Order of two Bloch levels at Γ in an orthorhombic lattice with space group Pcca

A particle in the infinite continuum has H = −∇² + V, with

V = −0.6 C₁ − 0.3 C₂ + 0.3 C₃
C₁ = cos x sin y sin z
C₂ = sin x sin 2z
C₃ = cos 2x cos y

The coordinates are the phases bᵢ·r of the cell's reciprocal basis, so ∇² = ∂x² + 1.5∂y² + 0.5∂z², with energies in units of ħ²b₁²/2m. Reciprocal vectors G = (h, j, l) have integer entries, and |G|² = h² + 1.5j² + 0.5l².

At Bloch vector k = (0, 0, 0), sector A is odd under (x, y, z) → (−x + π, y, z + π), (x, −y, z + π) and (x + π, y, −z). Sector B is odd under (−x + π, y, z + π), (x, −y, z + π) and (x + π, −y, −z + π). Bound their lowest levels, E_A and E_B, and Δ = E_B − E_A.

Bounds are rounded outwards (lower ones down, upper ones up). Percentages, and bounds on Δ for this V, come from the printed numbers.

Term by term V ≥ −(0.6×1 + 0.3×1 + 0.3×1) = −1.2, and subdividing the cell proves V ≥ v = −0.671.

Sector A has symmetrized waves of kinetic energy 0.5, 1.5, 2, …, of which twelve are needed.

function | kinetic energy t | mean square
f₁ = sin z | 0.5 | 1/2
f₂ = sin x cos z | 1.5 | 1/4
f₃ = cos x sin y | 2.5 | 1/4
f₄ = cos 2x sin z | 4.5 | 1/4
f₅ = cos x sin y cos 2z | 4.5 | 1/8
f₆ = sin x cos 3z | 5.5 | 1/4
f₇ = cos 2x cos y sin z | 6 | 1/8
f₈ = cos 2y sin z | 6.5 | 1/4
f₉ = cos x sin 2y | 7 | 1/4
f₁₀ = sin 2x sin y sin 2z | 7.5 | 1/8
f₁₁ = cos 2x cos 2y sin z | 10.5 | 1/8
f₁₂ = cos 3x sin 2y | 15 | 1/4

C₁f₁ = (1/2) f₃ − (1/2) f₅
C₂f₁ = (1/2) f₂ − (1/2) f₆
C₃f₁ = f₇
Vf₁ = −0.15 f₂ − 0.3 f₃ + 0.3 f₅ + 0.15 f₆ + 0.3 f₇
C₁f₃ = (1/4) f₁ + (1/4) f₄ − (1/4) f₈ − (1/4) f₁₁
C₂f₃ = (1/2) f₁₀
C₃f₃ = (1/4) f₉ + (1/4) f₁₂
Vf₃ = −0.15 f₁ − 0.15 f₄ + 0.15 f₈ + 0.075 f₉ − 0.15 f₁₀ + 0.15 f₁₁ + 0.075 f₁₂

So f₁ has energy θ = 0.5, and squared couplings (after normalization) w₂ = 0.15²/2 = 0.01125, w₃ = 0.3²/2 = 0.045, w₅ = 0.3²/4 = 0.0225, w₆ = 0.15²/2 = 0.01125 and w₇ = 0.3²/4 = 0.0225. Orthogonal to f₁ and f₃, H ≥ t + v ≥ 1.5 − 0.671 = 0.829. So E = 0.4356 is a lower bound if the Schur complement of H − E on f₁ and f₃ is nonnegative. Each other function lowers that by at most the product of its couplings over t + v − E, which leaves 1/2 × [[a, b], [b, c]], with
a = 0.0644 − 0.01125/0.3934 − 0.0225/3.3934 − 0.01125/4.3934 − 0.0225/4.8934 ≥ 0.02201
c = 1.0322 − 0.01125/3.3934 − 0.01125/5.3934 − 0.0028125/5.8934 − 0.005625/6.3934 − 0.005625/9.3934 − 0.0028125/13.8934 ≥ 1.02464
b = −0.15
As a > 0 and ac ≥ b², E_A ≥ 0.4356. From above, f₁ + u f₃ has energy (0.5 − 0.3 u + 1.25 u²)/(1 + 0.5 u²), and u = 0.15 gives E_A ≤ 0.4778.

Sector B starts at t = 0.5, 1.5, 2, …, of which twelve are needed.

function | t | mean square
g₁ = cos z | 0.5 | 1/2
g₂ = sin x sin z | 1.5 | 1/4
g₃ = sin x cos y sin z | 3 | 1/8
g₄ = cos 2x cos z | 4.5 | 1/4
g₅ = cos x sin y sin 2z | 4.5 | 1/8
g₆ = cos 3z | 4.5 | 1/2
g₇ = sin 2x sin y | 5.5 | 1/4
g₈ = sin x sin 3z | 5.5 | 1/4
g₉ = cos 2x cos y cos z | 6 | 1/8
g₁₀ = sin 2x sin y cos 2z | 7.5 | 1/8
g₁₁ = cos 2x cos 3z | 8.5 | 1/4
g₁₂ = sin 3x cos y sin z | 11 | 1/8

C₁g₁ = (1/2) g₅
C₂g₁ = (1/2) g₂ + (1/2) g₈
C₃g₁ = g₉
Vg₁ = −0.15 g₂ − 0.3 g₅ − 0.15 g₈ + 0.3 g₉
C₁g₂ = (1/4) g₇ − (1/4) g₁₀
C₂g₂ = (1/4) g₁ − (1/4) g₄ − (1/4) g₆ + (1/4) g₁₁
C₃g₂ = −(1/2) g₃ + (1/2) g₁₂
Vg₂ = −0.075 g₁ − 0.15 g₃ + 0.075 g₄ + 0.075 g₆ − 0.15 g₇ + 0.15 g₁₀ − 0.075 g₁₁ + 0.15 g₁₂

Here θ = 0.5, and w₂ = 0.15²/2 = 0.01125, w₅ = 0.3²/4 = 0.0225, w₈ = 0.15²/2 = 0.01125 and w₉ = 0.3²/4 = 0.0225. Keeping g₁ and g₂, with E = 0.4748 below 2 − 0.671:
a = 0.0252 − 0.0225/3.3542 − 0.01125/4.3542 − 0.0225/4.8542 ≥ 0.01127
c = 0.5126 − 0.005625/1.8542 − 0.0084375/3.3542 − 0.01125/4.3542 − 0.005625/6.3542 − 0.0028125/7.3542 − 0.005625/9.8542 ≥ 0.50262
b = −0.075
As a > 0 and ac ≥ b², E_B ≥ 0.4748. From above, g₁ + u g₂ has energy (0.5 − 0.15 u + 0.75 u²)/(1 + 0.5 u²), and u = 0.15 gives E_B ≤ 0.4889.

So far −0.003 ≤ Δ ≤ 0.0533, which leaves the order open. Now let P project on a sector's n functions of least kinetic energy, listed above or not. Ritz's upper bound ignores the rest. Schur's lower bound keeps the couplings to them, but lowers V to −0.671 among them. Aronszajn's lowers W = V + 0.671 ≥ 0 to WP(PWP)⁻¹PW, and also bounds the second level, which Temple's inequality needs.

sector | n | Ritz (upper) | Schur | Aronszajn | Temple | (upper − best lower)/splitting | time
A | 1 | 0.500 | 0.426 | 0.433 | 0.193 | 308% | 4 ms
A | 3 | 0.489 | 0.442 | 0.445 | 0.387 | 202% | 4 ms
A | 8 | 0.4615 | 0.4541 | 0.4543 | 0.4279 | 33% | 5 ms
A | 18 | 0.455111 | 0.455057 | 0.455058 | 0.454560 | 0.24% | 6 ms
A | 41 | 0.4550633 | 0.4550608 | 0.4550608 | 0.4550256 | 0.011% | 9 ms
A | 91 | 0.45506097 | 0.45506095 | 0.45506095 | 0.45506089 | 9.2×10⁻⁵% | 19 ms
B | 1 | 0.500 | 0.455 | 0.458 | 0.319 | 193% | 4 ms
B | 3 | 0.489 | 0.474 | 0.475 | 0.431 | 64% | 3 ms
B | 7 | 0.4833 | 0.4759 | 0.4760 | 0.4491 | 34% | 4 ms
B | 16 | 0.476860 | 0.476829 | 0.476830 | 0.476546 | 0.14% | 5 ms
B | 38 | 0.4768340 | 0.4768315 | 0.4768315 | 0.4767948 | 0.011% | 7 ms
B | 88 | 0.47683164 | 0.47683163 | 0.47683163 | 0.47683160 | 4.6×10⁻⁵% | 18 ms

Hence 0.02177066 ≤ Δ ≤ 0.02177069, and A is lower. Among all the levels at this k (uncertified), E_A is band 2 and E_B is band 3.

First-order perturbation theory gives Δ = 0, missing the splitting. Second order gives 0.5 − 0.01125/1 − 0.045/2 − 0.0225/4 − 0.01125/5 − 0.0225/5.5 ≈ 0.454284 for A, which is provably too low, by about 3.6% of |Δ|. For B it gives 0.5 − 0.01125/1 − 0.0225/4 − 0.01125/5 − 0.0225/5.5 ≈ 0.476784, which is provably too low, by about 0.22% of |Δ|.

By Hellmann–Feynman, ⟨C⟩ is a level's slope in that term's amplitude. Every term has mean 0 in f₁ and g₁. The means in the converged states are uncertified, and the last column is proved.

term | mean in state A | in state B | Δ without the term
C₁ | 0.09 | 0.02 | [−0.000001, 0.000001]
C₂ | 0.09 | 0.09 | [0.0222, 0.0223]
C₃ | −0.03 | −0.03 | [0.0218, 0.0219]